Weighted clusters for a compass-type model on an eight-coordinated tetragonal net, K = (−0.2, −1)

Spins 1/2 with Pauli matrices σ = (X, Y, Z) sit on an infinite eight-coordinated tetragonal net. Its 3D cell has four sites (A1 to A4), and A1(1,0,0) is A1 shifted by (1,0,0) cells. Each cell's 16 bonds form two symmetry classes:
class 1, K₁ = −0.2: x-bonds A1–A1(1,0,0), A1–A1(0,1,0), A4–A4(1,0,0), A4–A4(0,1,0); y-bonds A2–A2(1,0,0), A2–A2(0,1,0), A3–A3(1,0,0), A3–A3(0,1,0) (making sheets)
class 2, K₂ = −1: z-bonds A1–A2, A1–A2(1,0,1), A1–A3, A1–A3(0,1,1), A2–A4, A2–A4(0,1,−1), A3–A4, A3–A4(1,0,−1) (making separate nets)
H = Σ K σᵞᵢσᵞⱼ counts each bond once. Here γ is the bond's own axis. Bound the ground-state energy per site, e.

Bounds are rounded outwards (lower ones down, upper ones up), and a tiny safety margin can shift even round values. Gaps and percentages come from the printed numbers.

Let k₁, k₂ be the means of ⟨σᵞσᵞ⟩ over each class. Then e = −0.4 k₁ − 2k₂. A symmetry that permutes the bonds' axes permutes X, Y and Z with them, by a rotation that includes time reversal if the permutation is odd. A site's half of its bonds splits by axis into anticommuting sums, with norms (0.4, 2) at A1. Their squares add, so e ≥ −√(0.4² + 2²) ≥ −2.0397.

Any state bounds e from above. These repeat a unit along the given cell vectors, perhaps with commuting or disjoint gates on top, so that interval arithmetic can evaluate them on the infinite lattice.
optimized unit | repeated by | e ≤
four unentangled spins | (1,0,0) (0,1,0) (0,0,1) | −2 + 10⁻⁶
four spins with 16 commuting gates exp(−iθSᶻSᶻ), one a bond, in local axes | (1,0,0) (0,1,0) (0,0,1) | −2.0049
one 16-site cluster | (2,0,0) (1,1,−1) (0,2,0) | −2 + 10⁻⁶
one 16-site cluster joined by four 4-site gates | (2,0,0) (1,−2,0) (0,0,1) | −2 + 10⁻⁶

For Anderson's cluster bound, spread one cell's total couplings, −1.6 for k₁ and −8 for k₂, over the matching terms in a cluster, to make an operator W. Averaged over its symmetry copies, ⟨W⟩ = 4e in the ground state, so e ≥ λ/4 for its lowest eigenvalue λ. The weights can be tuned, and other terms added with weights that cancel over equivalent places, since neither changes that average. These are five of 37 clusters tried with tuned weights, each the best trade-off of bound and simplicity in its size range, except IV, picked as a weaker contrast:
I, a square with two of its 24 neighbours: A1, A2, A2(0,1,0), A1(0,1,0), A3, A4
II, a class-2 bond with six of its 14 neighbours: A1, A2, A1(−1,0,0), A2(1,0,0), A1(1,0,0), A2(−1,0,0), A3, A4
III, a class-2 bond with eight of its 14 neighbours: A1, A2, A1(−1,0,0), A2(1,0,0), A1(1,0,0), A2(−1,0,0), A3, A4, A1(0,−1,0), A2(0,−1,0)
IV, A1 with its eight neighbours and two further sites: A1, A2, A3, A2(1,0,1), A3(0,1,1), A4, A4(1,1,0), A1(1,0,0), A1(−1,0,0), A1(0,1,0), A1(0,−1,0)
V, A1 with its eight neighbours and four further sites: A1, A2, A3, A2(1,0,1), A3(0,1,1), A1(1,0,0), A1(−1,0,0), A1(0,1,0), A1(0,−1,0), A2(1,0,0), A2(0,0,1), A3(0,1,0), A3(0,0,1)

The table has certified lower bounds on e, with the number of free weights in brackets. The gap is from a row's best bound to the best trial state's energy, relative to that energy's magnitude, 2.0049.
cluster | sites | bonds by class | equal weights | tuned weights | added pair terms | added four-site terms | gap | seconds
I | 6 | 2+5 | −2.0336 | −2.0203 (3) | −2.0203 (8) | −2.0203 (16) | 0.77% | 0.1
II | 8 | 4+6 | −2.0206 | −2.0110 (4) | −2.0109 (16) | not run | 0.30% | 0.1
III | 10 | 6+7 | −2.0161 | −2.0075 (6) | −2.0075 (30) | not run | 0.13% | 0.5
IV | 11 | 4+8 | −2.0771 | −2.0397 (1) | −2.0056 (15) | not run | 0.035% | 1
V | 13 | 8+8 | −2.0141 | −2.0089 (2) | −2.0089 (25) | not run | 0.20% | 7
On IV, tuned weights close 52% of the gap from −2.0771 and added pair terms 47%.

Number the sites of II from 1 to 8. Each row's terms share its weight evenly.
for | terms | equal weight | mean in a ground state of that W | tuned weight
k₁ | 1–3, 2–4 | −0.8 | 0.105 | −0.8
k₁ | 1–5, 2–6 | −0.8 | 0.105 | −0.8
k₂ | 1–2 | −4/3 | 0.979 | −5.3
k₂ | 1–7, 2–8 | −8/3 | 0.989 | −4.2
k₂ | 3–6, 4–5 | −8/3 | 0.989 | −0.5
k₂ | 7–8 | −4/3 | 1.000 | 2
Equal weights let k₂ be 0.979 on 1–2 but 1.000 on the equivalent 7–8. Tuning gives these two terms the weights −5.3 and 2.0, and both means become 0.994 in a mixture of the tuned W's lowest states. With these rounded weights, interval Cholesky factorization proves W ≥ −8.0439, so e ≥ −2.0110.

The best lower bound is the table's entry for IV with added pair terms, whose certificate isn't printed. So −2.0056 ≤ e ≤ −2.0049.

Retuning cluster III, without added terms, at other values of K₁ gives these bounds, beside its uncertified means:
K₁ | e ≥ | k₁ | k₂
−0.8 | −2.2244 | 0.43 | 0.77
−0.6 | −2.0969 | 0.22 | 0.92
−0.4 | −2.0348 | 0.10 | 0.98
0 | −2.0001 | 0.00 | 1.00
0.2 | −2.0075 | −0.04 | 1.00
0.6 | −2.0969 | −0.22 | 0.92
Used as a trial state at another K₁, the original ground state has energy e + (2k₁)(K₁ + 0.2), which can't be below that row's bound. Since e ≤ −2.0049, K₁ = 0 gives k₁ ≥ (−2.0001 + 2.0049)/0.4 ≥ 0.012 and K₁ = −0.4 gives k₁ ≤ (−2.0348 + 2.0049)/(−0.4) ≤ 0.075.